Anticommuting sets for eight Majorana fermions with seven couplings

The γᵢ are Hermitian, with γᵢγⱼ + γⱼγᵢ = 2δᵢⱼ, and act on 16 states, of both fermion parities. A string is a Hermitian product such as iγ₁γ₂, and squares to 1. Enclose the lowest eigenvalue E₀ of
  (a) H = −iγ₂γ₈ − γ₁γ₂γ₅γ₆ + γ₁γ₂γ₆γ₈ − γ₁γ₃γ₄γ₇ + γ₂γ₄γ₅γ₇ + γ₂γ₄γ₅γ₈ + γ₃γ₄γ₆γ₈
  (b) H = 2iγ₂γ₈ − 3γ₁γ₂γ₅γ₆ − 3γ₁γ₂γ₆γ₈ + γ₁γ₃γ₄γ₇ + γ₂γ₄γ₅γ₇ + γ₂γ₄γ₅γ₈ + γ₃γ₄γ₆γ₈

Bounds are rounded outwards (lower ones down, upper ones up). Percentages come from the rounded numbers as printed.

(a) Giving each term its own lowest eigenvalue, E₀ ≥ −7. These terms anticommute:
  iγ₂γ₈ with γ₁γ₂γ₅γ₆, γ₂γ₄γ₅γ₇, γ₃γ₄γ₆γ₈
  γ₁γ₂γ₅γ₆ with γ₁γ₂γ₆γ₈, γ₁γ₃γ₄γ₇, γ₃γ₄γ₆γ₈
  γ₁γ₂γ₆γ₈ with γ₁γ₃γ₄γ₇, γ₂γ₄γ₅γ₇
  γ₁γ₃γ₄γ₇ with γ₂γ₄γ₅γ₈
  γ₂γ₄γ₅γ₇ with γ₂γ₄γ₅γ₈, γ₃γ₄γ₆γ₈
A sum Σ aP of mutually anticommuting strings squares to Σ a², so it is at least −√(Σ a²). Splitting the terms into such groups,
  −γ₁γ₂γ₅γ₆ − γ₁γ₃γ₄γ₇ + γ₁γ₂γ₆γ₈ ≥ −√(1 + 1 + 1) = −√3
  γ₂γ₄γ₅γ₇ − iγ₂γ₈ + γ₃γ₄γ₆γ₈ ≥ −√(1 + 1 + 1) = −√3
  γ₂γ₄γ₅γ₈ ≥ −1
and E₀ ≥ −1 − 2√3 ≥ −4.4642.

Putting a = ⟨P⟩ gives Σ⟨P⟩² ≤ 1 on any such set. These inequalities can be added with weights, even where the sets overlap. The weighted sets
  1 × {γ₁γ₃γ₄γ₇, γ₂γ₄γ₅γ₈}
  2 × {γ₂γ₄γ₅γ₇, γ₂γ₄γ₅γ₈}
  4 × {γ₁γ₂γ₅γ₆, γ₁γ₂γ₆γ₈, γ₁γ₃γ₄γ₇}
  1 × {iγ₂γ₈, γ₁γ₂γ₅γ₆, γ₃γ₄γ₆γ₈}
  3 × {iγ₂γ₈, γ₂γ₄γ₅γ₇, γ₃γ₄γ₆γ₈}
add up to 4⟨iγ₂γ₈⟩² + 5⟨γ₁γ₂γ₅γ₆⟩² + 4⟨γ₁γ₂γ₆γ₈⟩² + 5⟨γ₁γ₃γ₄γ₇⟩² + 5⟨γ₂γ₄γ₅γ₇⟩² + 3⟨γ₂γ₄γ₅γ₈⟩² + 4⟨γ₃γ₄γ₆γ₈⟩² ≤ 11. By Cauchy–Schwarz, with each squared coupling divided by its coefficient in that sum,
  ⟨H⟩² ≤ 11·(1/4 + 1/5 + 1/4 + 1/5 + 1/5 + 1/3 + 1/4) = 1111/60,
so E₀ ≥ −4.3031.

For an upper bound, start from the uniform mixture with iγ₄γ₅ = iγ₂γ₈ = 1, iγ₁γ₆ = −1. With c = cos θ and s = sin θ, U = exp(iθG/2) has U†PU = cP + i·sPG if P anticommutes with G. Apply U in turn for
  G = γ₂γ₃γ₄γ₆, c₁ = 21/29, s₁ = −20/29
  G = iγ₂γ₃γ₄γ₆γ₇γ₈, c₂ = 15/17, s₂ = −8/17
  G = iγ₅γ₈, c₃ = 12/13, s₃ = −5/13
  G = iγ₇γ₈, c₄ = 24/25, s₄ = −7/25
Only products of the fixed strings have nonzero means in the starting state, so ⟨iγ₂γ₈⟩ = c₁c₃c₄ = 6048/9425, ⟨γ₁γ₂γ₅γ₆⟩ = −c₂s₃ = 75/221, ⟨γ₁γ₂γ₆γ₈⟩ = −c₂c₃c₄ = −864/1105, ⟨γ₁γ₃γ₄γ₇⟩ = −s₂c₄ = 192/425, ⟨γ₂γ₄γ₅γ₇⟩ = c₂s₄ = −21/85, ⟨γ₂γ₄γ₅γ₈⟩ = −c₂c₄ = −72/85, ⟨γ₃γ₄γ₆γ₈⟩ = s₁c₃c₄ = −1152/1885. This gives ⟨H⟩ = −6048/9425 − 75/221 − 864/1105 − 192/425 − 21/85 − 72/85 − 1152/1885 ≤ −3.9199.

Hence −4.3031 ≤ E₀ ≤ −3.9199, a gap of 9.8% of the trial energy's depth below the spectrum's mean (at 0). Numerically (uncertified) E₀ ≈ −4.0365, so the lower bound has 70% of the slack.

(b) Term by term, E₀ ≥ −12. Grouping the terms,
  −3γ₁γ₂γ₅γ₆ + γ₁γ₃γ₄γ₇ − 3γ₁γ₂γ₆γ₈ ≥ −√(9 + 1 + 9) = −√19
  γ₂γ₄γ₅γ₇ + 2iγ₂γ₈ + γ₃γ₄γ₆γ₈ ≥ −√(1 + 4 + 1) = −√6
  γ₂γ₄γ₅γ₈ ≥ −1
and E₀ ≥ −1 − √6 − √19 ≥ −7.8084.

The weighted sets
  2 × {γ₂γ₄γ₅γ₇, γ₂γ₄γ₅γ₈}
  6 × {γ₁γ₂γ₅γ₆, γ₁γ₂γ₆γ₈, γ₁γ₃γ₄γ₇}
  3 × {iγ₂γ₈, γ₁γ₂γ₅γ₆, γ₃γ₄γ₆γ₈}
  1 × {iγ₂γ₈, γ₂γ₄γ₅γ₇, γ₃γ₄γ₆γ₈}
add up to 4⟨iγ₂γ₈⟩² + 9⟨γ₁γ₂γ₅γ₆⟩² + 6⟨γ₁γ₂γ₆γ₈⟩² + 6⟨γ₁γ₃γ₄γ₇⟩² + 3⟨γ₂γ₄γ₅γ₇⟩² + 2⟨γ₂γ₄γ₅γ₈⟩² + 4⟨γ₃γ₄γ₆γ₈⟩² ≤ 12. By Cauchy–Schwarz,
  ⟨H⟩² ≤ 12·(4/4 + 9/9 + 9/6 + 1/6 + 1/3 + 1/2 + 1/4) = 57,
so E₀ ≥ −√57 ≥ −7.5499.

For an upper bound, start from the uniform mixture with iγ₄γ₅ = iγ₁γ₆ = iγ₂γ₈ = −1. Apply U in turn for
  G = iγ₅γ₈, c₁ = 15/17, s₁ = 8/17
  G = γ₂γ₃γ₄γ₆, c₂ = 15/17, s₂ = 8/17
  G = iγ₂γ₃γ₄γ₆γ₇γ₈, c₃ = 24/25, s₃ = −7/25
  G = iγ₇γ₈, c₄ = 40/41, s₄ = −9/41
Then ⟨iγ₂γ₈⟩ = −c₁c₂c₄ = −9000/11849, ⟨γ₁γ₂γ₅γ₆⟩ = s₁ = 8/17, ⟨γ₁γ₂γ₆γ₈⟩ = c₁c₃c₄ = 576/697, ⟨γ₁γ₃γ₄γ₇⟩ = c₁s₃c₄ = −168/697, ⟨γ₂γ₄γ₅γ₇⟩ = c₃s₄ = −216/1025, ⟨γ₂γ₄γ₅γ₈⟩ = −c₃c₄ = −192/205, ⟨γ₃γ₄γ₆γ₈⟩ = −c₁s₂c₄ = −4800/11849. This gives ⟨H⟩ = 2·(−9000/11849) − 3·(8/17) − 3·(576/697) − 168/697 − 216/1025 − 192/205 − 4800/11849 ≤ −7.2035.

Hence −7.5499 ≤ E₀ ≤ −7.2035, a gap of 4.8% of the trial energy's depth below the spectrum's mean (at 0). Numerically E₀ ≈ −7.3108, so the lower bound has 69% of the slack.